Seven pairs in 14 evenly spaced levels, with a repulsion that is offset near the Fermi level

A grain has 14 twofold levels at ε₁, …, ε₁₄ = 0, 1, …, 13. With b_i† creating a pair in level i and n_i = b_i†b_i = 0 or 1, H = Σ 2ε_i n_i − Σ G_ij b_i†b_j, where G_ij = 0 if both i and j lie in 6…9, and −1 otherwise. Bound the lowest energy E of 14 electrons that are all paired (3,432 states).

Bounds are rounded outwards (lower ones down, upper ones up). Gaps come from the printed numbers.

The best single filling of seven levels gives E ≤ 42 + 5 = 47. Second-order perturbation theory lowers that by 1²/5 + 1²/7 + 1²/7 + 1²/7 + … (45 terms) ≈ 3.470, to 43.530, which the bounds below show to be under E. ⟨H⟩ is linear in the positive matrix P_ij = ⟨b_i†b_j⟩ of trace 7, and a single pair's energies are ≥ 0.34, 2.38, 4.39, 6.31, …, so E ≥ 7·0.34 = 2.38. Yang's cap of 7·8/14 = 4 on P's eigenvalues gives E ≥ 4·0.34 + 3·2.38 ≥ 8.50.

Projected BCS gives E ≤ 45.317 and diagonalization gives E ≤ 44.600, a gain of 2.4 on the single filling, and gaps are shares of that. Minimizing ⟨H⟩ under more and more conditions that every state obeys (⪰ 0 marks a Gram matrix) gives lower bounds:
(1) P ⪰ 0, ⟨n_i⟩ ≤ 1 and Σ⟨n_i⟩ = 7 (105 moments, 40 ms): E ≥ 36.008, gap 358%. This optimum has |P(6,7)| = 0.79, above √((1 − ⟨n₆⟩)(1 − ⟨n₇⟩)) = √((1 − 1.00)(1 − 0.63)), which (2) forbids.
(2) Holes, ⟨b_i b_j†⟩ ⪰ 0 (105 moments, 40 ms): E ≥ 44.421, gap 7.5%.
(3) Positive density matrices for all 91 sets of two levels (196 moments, 0.2 s): E ≥ 44.421, no gain to these digits.
(4) ⟨n_i n_j⟩ ⪰ 0 and Σ_j ⟨n_i n_j⟩ = 7⟨n_i⟩ (196 moments, 0.2 s): E ≥ 44.426, gap 7.3%. This optimum violates (5), with the eigenvalue −0.036 at k = 7.
(5) The 28 matrices ⟨m b_i†b_j + (1 − m) b_j b_i†⟩ ⪰ 0, with m = n_k or 1 − n_k and i, j ≠ k (196 moments, 0.4 s): E ≥ 44.454, gap 6.1%.
(6) Both halves of (5) separately, with Σ_(k≠i,j) ⟨n_k b_i†b_j⟩ = 6 P_ij for i ≠ j (1,288 moments, 2 s): E ≥ 44.522, gap 3.3%.
At (5), dropping (2) gives 44.242, (3) gives 44.421 and (4) gives 44.454.

Some of the moments at some of these optima (uncertified), beside the trial states':
optimum | (1) | (2) | (4) | (6) | projected BCS | diagonalization
⟨n₁⟩ | 1.00 | 0.99 | 0.99 | 0.99 | 0.99 | 0.99
⟨n₄⟩ | 1.00 | 0.97 | 0.97 | 0.97 | 0.99 | 0.98
⟨n₅⟩ | 1.00 | 0.95 | 0.95 | 0.95 | 0.98 | 0.96
⟨n₆⟩ | 1.00 | 0.91 | 0.92 | 0.93 | 0.99 | 0.94
⟨n₇⟩ | 0.63 | 0.78 | 0.81 | 0.85 | 0.99 | 0.86
⟨n₈⟩ | 0.24 | 0.22 | 0.19 | 0.17 | 0.01 | 0.15
⟨n₉⟩ | 0.13 | 0.12 | 0.10 | 0.07 | 0.01 | 0.06
⟨n₁₀⟩ | 0.00 | 0.04 | 0.04 | 0.03 | 0.01 | 0.03
⟨n₁₁⟩ | 0.00 | 0.02 | 0.02 | 0.02 | 0.01 | 0.02
⟨n₁₄⟩ | 0.00 | 0.01 | 0.01 | 0.01 | 0.01 | 0.01
P(7,1) | −0.40 | −0.03 | −0.02 | −0.02 | 0.01 | −0.01
P(7,6) | 0.79 | 0.14 | 0.12 | 0.09 | 0.01 | 0.08
P(7,8) | 0.39 | 0.36 | 0.33 | 0.27 | −0.04 | 0.25
P(7,9) | 0.28 | 0.25 | 0.22 | 0.16 | −0.04 | 0.15
P(7,14) | 0.00 | −0.06 | −0.06 | −0.05 | −0.03 | −0.05
P's top eigenvalue | 3.40 | 1.47 | 1.41 | 1.31 | 1.12 | 1.26

In all, E is 44.522 to 44.600, with the lower bound from step (6), whose own certificate isn't printed. Other sectors are bounded by separate runs of step (6) and of the trial states. A single electron added to level 8 blocks it and brings ε = 7, for an energy of 52.164 to 52.188, while 7 pairs have 44.522 to 44.600 and 8 have 58.628 to 58.682. The first minus the mean of the other two, an odd–even difference, is 0.523 to 0.613, so an unpaired electron in this level costs energy.